Delsarte–Yudin bounds for 27 pure states on ℂP² with the long-range repulsion −r

N = 27 pure states of a system with 3 levels act as classical particles. Unit vectors x and y have the distance r = √(1 − |⟨x,y⟩|²). The energy E sums −r over all 351 pairs, and E₀ is its minimum.

Bounds are rounded outwards (lower ones down, upper ones up). Gaps come from the printed bounds, and shares of the gap are rounded so that they add up.

With t = |⟨x,y⟩|², a pair has f(t) = −(1 − t)^(1/2). The zonal polynomials of ℂP² are P₁ = (3t − 1)/2, P₂ = (10t² − 8t + 1)/3, P₃ = (35t³ − 45t² + 15t − 1)/4, P₄ = (126t⁴ − 224t³ + 126t² − 24t + 1)/5, … By the addition theorem, each structure factor S_k = 1 + (2/27) Σ_pairs P_k(t) is a sum of squares. For h = Σ c_k P_k,
E = 364.5 c₀ − 13.5 h(1) + Σ_pairs (f − h) + 13.5 Σ_(k≥1) c_k S_k,
so E₀ ≥ 364.5 c₀ − 13.5 h(1) if h ≤ f and c₁, c₂, … ≥ 0.

Where should h touch f? The uniform moments are ⟨t^j⟩ = 1/3, 1/6, 1/10, 1/15, … If S₁ to S_m vanished, a particle's 26 partners would have Σ t^j = 27⟨t^j⟩ − 1 = 8, 7/2, 17/10, 4/5, … up to j = m. Rule m, the Gauss or Radau quadrature for these sums, puts w partners at each root t of a polynomial. As f's derivatives are nonnegative, its Hermite interpolant there is an h ≤ f. Each has c_k ≥ 0, and proves E₀ ≥ 13.5 Σ w f. The last column is the rule's own 1 + Σ w P_(m+1)(t), which no real configuration can make negative. All entries are calculated from the unrounded t and w.
m | polynomial | t (w) | f(t) | lower bound | S_(m+1)
1 | 13t − 4 | 4/13 (26) | −0.8321 | −292.05 | −3.5
2 | t(16t − 7) | 0 (7.71), 7/16 (18.29) | −1.000, −0.7500 | −289.286 | −1.5
3 | 20t² − 12t + 1 | 1/10 (12.5), 1/2 (13.5) | −0.9487, −0.7071 | −288.9606 | 1.1
At m = 4, the rule has a root outside (0, 1). Rule 3 has S₅ = 2.6, S₆ = −0.23, S₇ = 0.76, S₈ = 1.5, S₉ = 0.99.

For an explicit h of degree 3, round the nodes to 0.1, 0.1, 0.5, 0.5 (doubled where h is tangent). Calculated unrounded and shown to 6 decimals, f's divided differences are
order 0: −0.948683, −0.948683, −0.707107, −0.707107
order 1: 0.527046, 0.603941, 0.707107
order 2: 0.192238, 0.257914
order 3: 0.16419
h = −0.948683 + 0.527046(t − 0.1) + 0.192238(t − 0.1)² + 0.16419(t − 0.1)²(t − 0.5)
= −1.000287 + 0.50666t + 0.077304t² + 0.16419t³
= −0.802097 + 0.444678 P₁ + 0.086522 P₂ + 0.018765 P₃.
Here f − h = (t − 0.1)²(t − 0.5)² f⁽⁴⁾(ξ)/24 ≥ 0, h(1) = −0.252132 and E₀ ≥ −288.961.

Rule 3 violates S₆ ≥ 0. Linear programs go further, with h ≤ f proved in interval arithmetic.
degree | k > 3 held at S_k ≈ 0 | nearest shells t (w) with w ≥ 0.01, uncertified | lower bound | next S_k ≤ −0.002 (k ≤ 16) | seconds
6 | 6 | 0 (0.65), 0.109 (12.01), 0.502 (13.34) | −288.9578 | – | 0.05

The best of 1000 numerical descents has, numerically, 7 kinds of site, with t from 0 to 0.588. Its verified energy gives −288.9578 ≤ E₀ ≤ −288.9228. Random positions average −280.800, so the correlation energy (the amount that the upper bound saves) is 8.123. Relative to the correlation energy, the gap is 38% at degree 1, 4.5% at 2, 0.47% at 3 and 0.43% at 6.

Of the remaining gap of 0.0350, Σ (f − h) supplies 68.8% (all shares are uncertified, and from unrounded values). Here the trial's pairs are assigned to the relaxed optimum's nearest shell in t:
r | partners, relaxed | partners, trial | share of gap
0.706 | 13.3 | 13.7 | 53.6%
0.944 | 12.0 | 9.26 | 13.5%
1.000 | 0.65 | 3.04 | 1.7%
The S_k supply 31.2%. Forbidding P_k at degree 6 adds the last column to the relative gap. A 0 means zero within the solvers' tolerance.
k | c_k | relaxed S_k | trial S_k | share of gap | loss
1 | 0.444 | 0 | 1.2×10⁻⁶ | under 0.1% | 602%
2 | 0.0859 | 0 | 0.0010 | 3.3% | 33%
3 | 0.0181 | 0 | 0.0069 | 4.9% | 3.8%
4 | 0 | 1.2 | 1.5 | 0% | 0
5 | 0 | 2.5 | 1.6 | 0% | 0
6 | 0.000930 | 0 | 0.64 | 23.0% | 0.034%

No slack term can exceed the gap, so a ground state has every r ≥ 0.35 (by interval bounds on the last f − h; the trial's least is 0.642) and S₁ ≤ 0.0350/(13.5c₁) ≤ 0.0059.